Handy–Bessis bounds for a superconducting island with Josephson energy 10 cos φ − 4 cos 2φ + 2 cos 4φ

A superconducting island has H = 4n² + V in units of its charging energy e²/2C, with V = 10 cos φ − 4 cos 2φ + 2 cos 4φ. The phase φ has period 2π, and n = −i d/dφ counts Cooper pairs, with no cut-off. Bound the lowest level, E₀.

Bounds, including derived ones, are rounded outwards (lower ones down, upper ones up). Widths come from the printed numbers.

The lowest state has no node, so cₜ = ∫ψ cos tφ dφ are the moments of a positive measure. For a test function h, (H − E)h = R with
  R = −4h″ + (10 cos φ − 4 cos 2φ + 2 cos 4φ − E)h.
At E = E₀, ∫Rψ dφ = 0. Taking h = cos tφ gives
  cₜ₊₄ − 2cₜ₊₂ + 5cₜ₊₁ + [4t² − E]cₜ + 5cₜ₋₁ − 2cₜ₋₂ + cₜ₋₄ = 0
With c₀ = 1, in terms of E, c₁, c₂ and c₃,
  c₄ = 0.5E − 5c₁ + 2c₂
  c₅ = −5 − 2c₁ + Ec₁ − 5c₂ + c₃
  c₆ = 2 + E − 15c₁ − 13c₂ + Ec₂ − 5c₃
  c₇ = −10 − 2.5E + 22c₁ + 2Ec₁ − 25c₂ − 34c₃ + Ec₃
  c₈ = 28 − 30E + 0.5E² + 300c₁ − 10Ec₁ − 127c₂ + 4Ec₂ − 20c₃

Their Toeplitz matrix must be positive. Where that fails, some h has R > 0, which the integral above forbids at E₀. At E = −9,
  h = 3 − 2 cos φ + cos 2φ
  h″ = 2 cos φ − 4 cos 2φ
  R = 15 + 13 cos φ + 4 cos 2φ + 7 cos 3φ + 4 cos 4φ − 2 cos 5φ + cos 6φ
R is positive, with minimum 1.0 at φ ≈ ±2.63. As h > 0 too, the local energy E + R/h exceeds E, and E₀ > −9 (Barta).
At E = −7.47,
  h = 213 − 267 cos φ + 94 cos 2φ − 16.5 cos 3φ − 2.6 cos 4φ + 2 cos 5φ − cos 6φ
  h″ = 267 cos φ − 376 cos 2φ + 148.5 cos 3φ + 41.6 cos 4φ − 50 cos 5φ + 36 cos 6φ
  R = 65.51 + 90.01 cos φ + 34.88 cos 2φ + 2.745 cos 3φ − 18.322 cos 4φ − 37.06 cos 5φ − 42.27 cos 6φ − 25.5 cos 7φ − 0.6 cos 8φ + 2 cos 9φ − cos 10φ
R is positive, with minimum 1.1 at φ ≈ ±2.71. Also h > 0, so E₀ > −7.47.
At E = −5,
  h = −1 + 2.6 cos φ − cos 2φ
  h″ = −2.6 cos φ + 4 cos 2φ
  R = 10 + 3.2 cos φ − 5 cos 2φ − 7.6 cos 3φ + 2.6 cos 5φ − cos 6φ
R is positive, with minimum 1.0 at φ ≈ ±2.10. Here h changes sign at φ ≈ ±1.57. Kept only where h < 0, so that hR < 0, the test function is a trial state of energy below E, so E₀ < −5.
At E = −7.4,
  h = −196.3 + 265 cos φ − 90 cos 2φ + 15.4 cos 3φ + 2 cos 4φ − 2 cos 5φ + cos 6φ
  h″ = −265 cos φ + 360 cos 2φ − 138.6 cos 3φ − 32 cos 4φ + 50 cos 5φ − 36 cos 6φ
  R = 54.38 + 60.6 cos φ − 11.8 cos 2φ − 32.64 cos 3φ − 4.8 cos 4φ + 34.4 cos 5φ + 47.4 cos 6φ + 24.4 cos 7φ − 2 cos 9φ + cos 10φ
R is positive, with minimum 1.2 at φ ≈ ±2.42. Here h < 0, so the local energy E + R/h is below E, and E₀ < −7.4.
The table has the best bounds found as more moments are used, each with an exactly checked h. Diagonalization guides the search for E. The interval's width is relative to the first excitation energy, E₁ − E₀ ≈ 10.5.

moments up to | largest parity block | E₀ | width | seconds
harmonic 4 | 3 | [−12.2, 8.2] | 1.9 | 0.04
harmonic 6 | 4 | [−8.5, −5.9] | 0.25 | 0.03
harmonic 8 | 5 | [−8.0, −6.7] | 0.12 | 0.03
harmonic 10 | 6 | [−7.460, −7.409] | 0.0049 | 0.04
harmonic 12 | 7 | [−7.4395, −7.4303] | 8.8×10⁻⁴ | 0.05
harmonic 14 | 8 | [−7.43508, −7.43472] | 3.4×10⁻⁵ | 0.06
harmonic 16 | 9 | [−7.434912, −7.434887] | 2.4×10⁻⁶ | 0.08
harmonic 20 | 11 | [−7.4348996, −7.4348994] | 1.9×10⁻⁸ | 0.1

Perturbation theory about the free island multiplies its lowest state by 1 + h₁ + h₂ + …, with
  h₁ = (−80 cos φ + 8 cos 2φ − cos 4φ)/32
  h₂ = (−576000 cos φ + 280800 cos 2φ − 36800 cos 3φ + 2880 cos 4φ + 9792 cos 5φ − 800 cos 6φ + 45 cos 8φ)/368640
Its partial sums, of the terms as rounded, compare with the best bounds on E₀ as follows.

order | energy term | sum | (sum − nearer bound)/(E₁ − E₀)
0 and 1 | 0 | 0 | 0.71
2 | −417/32 ≈ −13.03 | −13.03 | −0.53
3 | −597/64 ≈ −9.33 | −22.36 | −1.4
4 | ≈ 31.39 | 9.03 | 1.6
5 | ≈ 74.14 | 83.17 | 8.6
6 | ≈ −123.56 | −40.39 | −3.1

Let E* be the lowest level for V = 10 cos φ − 2 cos 2φ + 2 cos 4φ. With test functions h,
  R = −4h″ + (10 cos φ − 2 cos 2φ + 2 cos 4φ − E)h
  cₜ₊₄ − cₜ₊₂ + 5cₜ₊₁ + [4t² − E]cₜ + 5cₜ₋₁ − cₜ₋₂ + cₜ₋₄ = 0
  c₄ = 0.5E − 5c₁ + c₂
  c₅ = −5 − 3c₁ + Ec₁ − 5c₂
  c₆ = 1 + 0.5E − 10c₁ − 16c₂ + Ec₂ − 5c₃
At E = −6.57,
  h = 276.1 − 332 cos φ + 97.5 cos 2φ − 10.6 cos 3φ − 6.3 cos 4φ + 3 cos 5φ − cos 6φ
  h″ = 332 cos φ − 390 cos 2φ + 95.4 cos 3φ + 100.8 cos 4φ − 75 cos 5φ + 36 cos 6φ
  R = 50.177 + 74.26 cos φ + 38.175 cos 2φ + 1.758 cos 3φ − 26.891 cos 4φ − 38.19 cos 5φ − 31.77 cos 6φ − 18.6 cos 7φ − 5.3 cos 8φ + 3 cos 9φ − cos 10φ
R is positive, with minimum 0.86 at φ ≈ ±2.50. Also h > 0, so E* > −6.57.
At E = −6.53,
  h = −292 + 365 cos φ − 104 cos 2φ + 11.6 cos 3φ + 6.4 cos 4φ − 3.5 cos 5φ + cos 6φ
  h″ = −365 cos φ + 416 cos 2φ − 104.4 cos 3φ − 102.4 cos 4φ + 87.5 cos 5φ − 36 cos 6φ
  R = 28.64 + 34.95 cos φ + 14.48 cos 2φ + 8.848 cos 3φ + 10.892 cos 4φ + 17.545 cos 5φ + 22.63 cos 6φ + 20.1 cos 7φ + 5.4 cos 8φ − 3.5 cos 9φ + cos 10φ
R is positive, with minimum 1.0 at φ ≈ ±2.21. Here h < 0, so the local energy E + R/h is below E, and E* < −6.53.
Moments up to harmonic 20 put E* in [−6.5475869, −6.5475867], and E* − E₀ in [0.8873125, 0.8873129].